Weighted cluster bounds for the Hubbard model on the dimerized chain at n = 1

Spin-½ electrons move on an infinite one-dimensional lattice with sites A and B in each cell. Each cell's bonds, with the far end's cell offset in brackets, are of two types:
  α (strong): A–B, with t = 1
  β (weak): B–A(1), with t = 0.8
Each site has two bonds.

  H = −Σ_bonds t T_ij + Σ_sites (U/2) q_i²,

with T_ij = Σ_σ (c†_iσ c_jσ + h.c.) and q_i = n_i − 1. Here U = 8. There is n = 1 electron per site, and e is the ground-state energy per site. How well do clusters of 2 to 8 sites, and stars, bound e from below?

Bounds are rounded outwards (lower ones down, upper ones up), and levels are rounded down unless marked “about”. Unless stated otherwise, gaps and percentages come from the printed numbers.

Single bonds. Sharing each site's terms equally among its bonds writes H as a sum of two-site operators h.
  α, 1 per cell: h = −T_12 + 2(q_1² + q_2²). Its covalent and even ionic singlets form [[0, −2], [−2, 4]]. With N = 0 to 4 electrons the lowest levels are 4, 1, 2 − 2√2 ≥ −0.8285, 1 and 4.
  β, 1 per cell: h = −0.8 T_12 + 2(q_1² + q_2²). Its covalent and even ionic singlets form [[0, −1.6], [−1.6, 4]]. The levels are 4, 1.2, 2 − 0.4√41 ≥ −0.5613, 1.2 and 4.
The minima add, so e ≥ [−0.8285 − 0.5613]/2 = −0.6949.

Stars. Give each site its own terms and half of each of its bonds. Its neighbours then enter through a single orbital 2, with hopping ½√(Σt²).
  Σt² = 1² + 0.8², so h = −√0.41 T_12 + 4 q_1², with lowest levels 4, −0.1, 2 − 0.2√141 ≥ −0.3749, −0.1 and 4 for N = 0 to 4.
So e ≥ 2 × (−0.3749)/2 = −0.3749.

Upper bounds come from trial states. Uncorrelated sites, filled at random so as to minimize just the on-site terms, have energy 0. A Hartree–Fock state (local spins up to 0.47, hardly any net spin) gives e ≤ −0.20250. Matrix-product states of bond dimension 16 and 40 give e ≤ −0.28630 and −0.28634. A gap is the distance from a lower bound to −0.28634, relative to the energy 0.28634 gained over the uncorrelated sites.

Anderson's clusters. Averaging a ground state over the lattice's symmetries keeps its energy and gives equivalent terms equal means. All sites are equivalent. So if a cluster operator h has the same total coefficient, for each type of term, as one cell of H, then 2e = ⟨h⟩, which is at least the lowest level λ of h over all sectors of particle number and Sᶻ. Particle–hole symmetry makes a chemical potential unnecessary. A cluster's means refer to the lowest state of h, or to a mixture if there are several. The table gives the lower bound on e when each total is shared equally, and when the shares are optimized. Sites are named by position, so B1 is site B of cell 1.
row | sites | bonds | largest sector | equal weights | optimized | gap | seconds
(a) | A0 B0 A1 | 1α 1β | 9 | −0.42374 | −0.33890 | 18% | <0.1
(b) | A0 B0 A1 B1 | 2α 1β | 36 | −0.38816 | −0.31363 | 9.5% | <0.1
(c) | A0 B0 A1 B1 A2 | 2α 2β | 100 | −0.35759 | −0.29254 | 2.2% | 0.1
(d) | A0 B0 A1 B1 A2 B2 | 3α 2β | 400 | −0.33324 | −0.29103 | 1.6% | 0.3
(e) | A0 B0 A1 B1 A2 B2 A3 | 3α 3β | 1225 | −0.33419 | −0.28778 | 0.50% | 2
(f) | A0 B0 A1 B1 A2 B2 A3 B3 | 4α 3β | 4900 | −0.31569 | −0.28767 | 0.46% | 12
With equal weights (e) loses to some smaller cluster. Optimized, (b) with 4 sites beats every equal-weight row.

Number the sites as listed, from 1. Row (a) has bonds α 12, β 23. Its optimized weights round to
  h = −T_12 − 0.8 T_23 + 1.29 q_1² + 6.79 q_2² − 0.08 q_3².
With 0, 1, 2, … electrons the lowest levels are about 8.00, 0.95, −0.681, −0.678, −0.681, 0.95, 8.00. The proved minimum gives e ≥ −0.68145/2 ≥ −0.34073. A separate certificate, not shown, has less rounded coefficients, and its own minimum over all particle numbers gives −0.33890.

Row (c) has bonds α 12 34, β 23 45. Its optimized weights round to
  h = −0.22 T_12 − 0.78 T_34 − 0.5 T_23 − 0.3 T_45 + 0.05 q_1² + 1.71 q_2² + 3.37 q_3² + 2.88 q_4² − 0.01 q_5².
The levels are about 8.00, 3.98, 1.18, −0.46, −0.583, −0.585, −0.583, −0.46, 1.18, 3.98, 8.00. The proved minimum gives e ≥ −0.58516/2 = −0.29258. A separate certificate with less rounded coefficients gives −0.29254.

Row (d) has bonds α 12 34 56, β 23 45. Its optimized weights round to
  h = −0.25(T_12 + T_56)/2 − 0.75 T_34 − 0.8(T_23 + T_45)/2 − 0.01(q_1² + q_6²)/2 + 1.98(q_2² + q_5²)/2 + 6.03(q_3² + q_4²)/2.
The levels are about 8.00, 4.18, 1.46, 0.42, −0.540, −0.554, −0.582, −0.554, −0.540, 0.42, 1.46, 4.18, 8.00. The proved minimum gives e ≥ −0.58212/2 = −0.29106. A separate certificate with less rounded coefficients gives −0.29103.

Row (e) has bonds α 12 34 56, β 23 45 67. In its certificate, h is the sum over rows of the coefficient times the average of the operators.
operators | equal share | mean at equal shares (uncertified) | optimized coefficient, rounded
T_ij on α bonds, total −1:
  T_12 | 1/3 | 0.97 | −0.057
  T_34 | 1/3 | 0.93 | −0.506
  T_56 | 1/3 | 0.84 | −0.437
T_ij on β bonds, total −0.8:
  T_23 | 1/3 | 0.35 | −0.227
  T_45 | 1/3 | 0.39 | −0.419
  T_67 | 1/3 | 0.53 | −0.154
q_i², total 8:
  q_1² | 1/7 | 0.07 | −0.009
  q_2² | 1/7 | 0.08 | 0.465
  q_3² | 1/7 | 0.08 | 1.8
  q_4² | 1/7 | 0.08 | 2.246
  q_5² | 1/7 | 0.08 | 2.02
  q_6² | 1/7 | 0.09 | 1.483
  q_7² | 1/7 | 0.03 | −0.005
The levels are about 8.00, 5.21, 2.95, 1.28, −0.10, −0.565, −0.576, −0.576, −0.576, −0.565, −0.10, 1.28, 2.95, 5.21, 8.00. The proved minimum gives e ≥ −0.57574/2 = −0.28787. A separate certificate with less rounded coefficients gives −0.28778. Equal weights let ⟨T_67⟩ exceed ⟨T_23⟩ by 0.18, and the optimum brings both to about 0.34.

Reweighting (e) gains 0.04641, or 97% of its gap at equal weights. By the unrounded bounds of separate runs, reweighting only q_i² gives 62% of that gain and only T_ij gives 4%.

Result: −0.28767 ≤ e ≤ −0.28634, a gap of 0.46%. The lower bound comes from row (f), by a separate certificate that is not shown. The best mean-field energy found, −0.20250, is too high by 0.08384 to 0.08517.